13 + 12 unequal charges on the sphere S² with the inverse-cube repulsion 1/r³

25 classical particles lie on the unit sphere in ℝ³: 13 of kind A with charge q = 1 and 12 of kind B with charge q = 4. A pair at chord distance r has the energy qq′ times 1/r³. Enclose the lowest total energy E₀.

Bounds are rounded outwards (lower ones down, upper ones up). Unless stated otherwise, gaps come from the printed bounds, and shares of the gap are rounded so that they add up.

With t = x·y = 1 − r²/2, two unit charges have f(t) = 1/(2 − 2t)^(3/2). The zonal polynomials of S² are P₁ = t, P₂ = (3t² − 1)/2, P₃ = (5t³ − 3t)/2, P₄ = (35t⁴ − 30t² + 3)/8, … By the addition theorem, Σ_ij z_i z_j P_k(t_ij) ≥ 0 for any weights z.

First take z = q. Then any h = Σ c_k P_k ≤ f with c₁, c₂, … ≥ 0 gives E₀ ≥ [3721c₀ − 205h(1)]/2, as Σq = 61 and Σq² = 205. That is the Delsarte–Yudin problem for M = 3721/205 ≈ 18.151 equal particles. If their low multipoles vanished, a particle's partners would have Σ t^j = M⟨t^j⟩ − 1, with the uniform average ⟨t^j⟩, that is −1, 5.0504, −1, 2.6302, −1, 1.593, … The best h of degree m touches f at the nodes t of their Gauss or Radau rule, with weights w, and proves 102.5 Σ w f. The table uses the unrounded t and w.
m | t (w) | f(t) | lower bound
1 | −0.058 (17.15) | 0.3247 | 570
2 | −1 (4.24), 0.251 (12.91) | 0.1250, 0.5452 | 775
3 | −0.610 (8.38), 0.469 (8.77) | 0.1730, 0.9137 | 970
4 | −1 (1.82), −0.357 (8.47), 0.560 (6.87) | 0.1250, 0.2236, 1.210 | 1069
5 | −0.808 (4.31), −0.133 (7.22), 0.612 (5.62) | 0.1455, 0.2933, 1.466 | 1125
6 | −1 (0.77), −0.693 (4.54), −0.060 (6.52), 0.624 (5.31) | 0.1250, 0.1604, 0.3242, 1.534 | 1136.2

A single h touches f at the same t for all pairs, whatever their charges. Instead give pairs of the kinds a and b their own h_ab = c_ab + Σ G_k[a, b] P_k ≤ f. If the matrices G_k are positive semidefinite, each multipole term T_k = ½ Σ_ij q_i q_j G_k[a_i, a_j] P_k(t_ij) is nonnegative, and E is a constant plus Σ_pairs qq′(f − h_ab) + Σ T_k. A certificate of degree 4, checked in interval arithmetic, is
h_AA = 0.9039 + 2.094 P₁ + 2.12 P₂ + 1.738 P₃ + 0.933 P₄
h_AB = 0.8799 + 1.712 P₁ + 1.571 P₂ + 1.075 P₃ + 0.461 P₄
h_BB = 0.8049 + 1.4 P₁ + 1.165 P₂ + 0.673 P₃ + 0.228 P₄
The G_k pass an exact positivity test, with determinants 0.00066, 0.0018, 0.014, 0.00020. The constant is qq′c_ab for each pair, less ½q² Σ_k G_k[a, a] for each particle:
E₀ ≥ 78 × 0.9039 + 624 × 0.8799 + 1056 × 0.8049 − 6.5 × 6.885 − 96 × 3.466 = 1092.0477.

Semidefinite programs give the best certificates. The middle columns are the dual optimum's nearest shell with at least 0.05 partners, as t (partners), and are uncertified.
degree | A around A | A around B | B around B | lower bound | seconds
1 | 0.02 (12) | −0.029 (13) | −0.081 (11) | 571 | 0.05
2 | 0.358 (8.1) | 0.291 (10.07) | 0.217 (8.21) | 779 | 0.08
4 | 0.705 (6.01) | 0.617 (4.53) | 0.508 (4.77) | 1093 | 0.1
6 | 0.816 (3.04) | 0.709 (3.41) | 0.559 (3.8) | 1203.5 | 0.2
8 | 0.84 (1.05) | 0.728 (4.03) | 0.551 (3.28) | 1219.2 | 0.2
13 | 0.827 (0.78) | 0.733 (4.09) | 0.585 (2.48) | 1226.66 | 0.4
22 | 0.827 (0.78) | 0.733 (4.09) | 0.586 (2.47) | 1226.73 | 0.9

The best of 800 numerical descents (point group C1) has its nearest pairs in these ranges (up to four in a row).
pairs | t (partners) | energy of all such pairs
A around A | 0.85 to 0.77 (2), 0.45 to 0.26 (2), 0.14 to 0.002 (1.85), −0.13 (0.15) | 83.842
A around B | 0.77 to 0.7 (3.25), 0.39 to 0.06 (3.25), −0.05 to −0.13 (1.75), −0.21 to −0.36 (0.83) | 547.968
B around B | 0.63 to 0.58 (2.83), 0.29 (0.17), 0.22 to 0.05 (2.33), −0.07 to −0.08 (0.33) | 601.263
So 1226.73 ≤ E₀ ≤ 1233.08. Relative to the upper bound, the gap is 7.9% with a single h of degree 6, and with matrices 54% at degree 1, 37% at 2, 11% at 4, 2.4% at 6, 1.1% at 8, 0.52% at 13 and 0.51% at 22.

From unrounded values, the last gap comes from T₃ (25%), f − h on AB pairs (16%), T₂ (13%), f − h on BB pairs (13%) and other terms, each no larger (33% in all). In the degree-22 certificate, the top eigenvectors of G₁, G₂, …, times the charges, weight a B 2.78, 2.46, 2.08, 1.69, 1.23, 0.75, 0.19, −0.43 times as much as an A, against the charge ratio 4.